Closed-form bounds for a C₂₄H₁₈ hydrocarbon with four hexagons in the Hubbard model

The molecule is C₂₄H₁₈, with the SMILES C=Cc1ccc2c(ccc3c(C=Cc4ccccc4)cccc32)c1. Its 24 carbons, numbered in that order, have one π orbital each, and the 27 bonds are 1–2–…–19, 20–21–22–23, 3–24, 6–23, 7–24, 10–23, 11–20 and 14–19. The Hamiltonian is H = −t Σ hᵢⱼ + U Σ nᵢ↑nᵢ↓, where hᵢⱼ = Σσ (c†ᵢσ cⱼσ + h.c.) hops along a bond. Here t = 1 and U = 1, so energies are in units of t.

We bracket E₀, the lowest energy of this finite lattice model with 24 π electrons, from the bond graph and its spectrum. Working figures are rounded, while bounds come from interval arithmetic.

Bounds are rounded outwards (lower ones down, upper ones up), and working figures to the nearest. Gaps and percentages come from the printed bounds, and a percentage after “at least” is rounded down.

The graph is bipartite, with the 12 atoms 1, 3, 5, 7, 9, 11, 13, 15, 17, 19, 21 and 23 on one sublattice and 12 on the other, so by Lieb's theorem the ground state has spin 0. Its adjacency matrix A has no zero eigenvalues, and the eigenvalues are ±x, where y = x² solves y¹² − 27y¹¹ + 314y¹⁰ − … + 100 = 0. So x = 2.4788, 2.1811, 2.0731, 1.6959, 1.5339, 1.3737, 1.1648, 1.0896, 1, 0.7783, 0.5955 and 0.4244. Dropping the repulsion gives E₀ ≥ −2Σx ≥ −32.779.

Langer and Mattis's bound splits H − 6 by spin, into two copies of Tσ + 0.25Σsᵢ(nᵢσ − ½), where Tσ is one spin's hopping and sᵢ = 2nᵢ,−σ − 1 = ±1 is conserved. With s the diagonal matrix of those signs, each is at least −½tr√(A² + 0.0625 − 0.25(As + sA)). Changing sign on one sublattice reverses only the last term, so by concavity it can be dropped:
E₀ ≥ 6 − tr√(A² + 0.0625) ≈ 6 − 2(2.4914 + 2.1954 + 2.0881 + 1.7142 + 1.5541 + 1.3963 + 1.1913 + 1.1179 + 1.0308 + 0.8175 + 0.6458 + 0.4926) = −27.4708, and the certified bound is E₀ ≥ −27.471.

Counting closed walks avoids the eigenvalues. From tr A² = 54, Jensen's inequality gives E₀ ≥ 6 − 24√(9/4 + 0.0625) ≥ −30.497. The graph has 27 bonds, 37 two-bond paths, 51 three-bond paths, seven three-armed stars and four 6-cycles, so tr A⁴ = 2×27 + 4×37 = 202 and tr A⁶ = 2×27 + 12×37 + 6×51 + 12×7 + 12×4 = 936. The Gauss rule with these moments of y = x² has nodes at the roots of 483y² − 2889y + 2435, 1.01514 and 4.96623, with weights 16.49911 and 7.50089. It can only overestimate √(y + 0.0625), whose fourth derivative is negative, so E₀ ≥ −27.949, which recovers 84% of the 3.026 that Jensen lost.

From above, the free determinant has double occupancy 1/4 on each atom, so E₀ ≤ 6 − 2Σx ≤ −26.778.

The free determinant Φ can also be mixed with Σ(nᵢ↑ − ½)(nᵢ↓ − ½)Φ. Φ's bond orders pᵢⱼ = (sign A)ᵢⱼ run from 0.408 on 2–3 to 0.910 on 1–2. Before rounding, they have Σp⁴ = 4.588 over all pairs and Σp³ = 6.686 over bonds. By Wick's theorem the new state has norm² v = (24 + 2×4.588)/16 = 2.074, and lies (32.778 + 2×6.686)/(4v) = 5.563 above Φ. This two-state mixture has about −26.778 + 2.7815 − √(2.7815² + v), and gives E₀ ≤ −27.128.

With the two-state mixture, −27.471 ≤ E₀ ≤ −27.128, a gap of 1.3% of that state's binding energy from separate atoms. A matrix-product state of bond dimension 200 reaches −27.183, so at least 16% of that gap is on the upper side. Redoing the closed-form constructions at other U gives:

U | E₀ ≥ | ≤ free determinant | ≤ two-state mixture | gap to the best of these
0.25 | −31.323 | −31.278 | −31.301 | 0.070%
0.5 | −29.956 | −29.778 | −29.870 | 0.29%
2 | −23.371 | −20.778 | −22.000 | 6.2%
3 | −20.173 | −14.778 | −17.134 | 18%
4 | −17.638 | −8.778 | −12.392 | 42%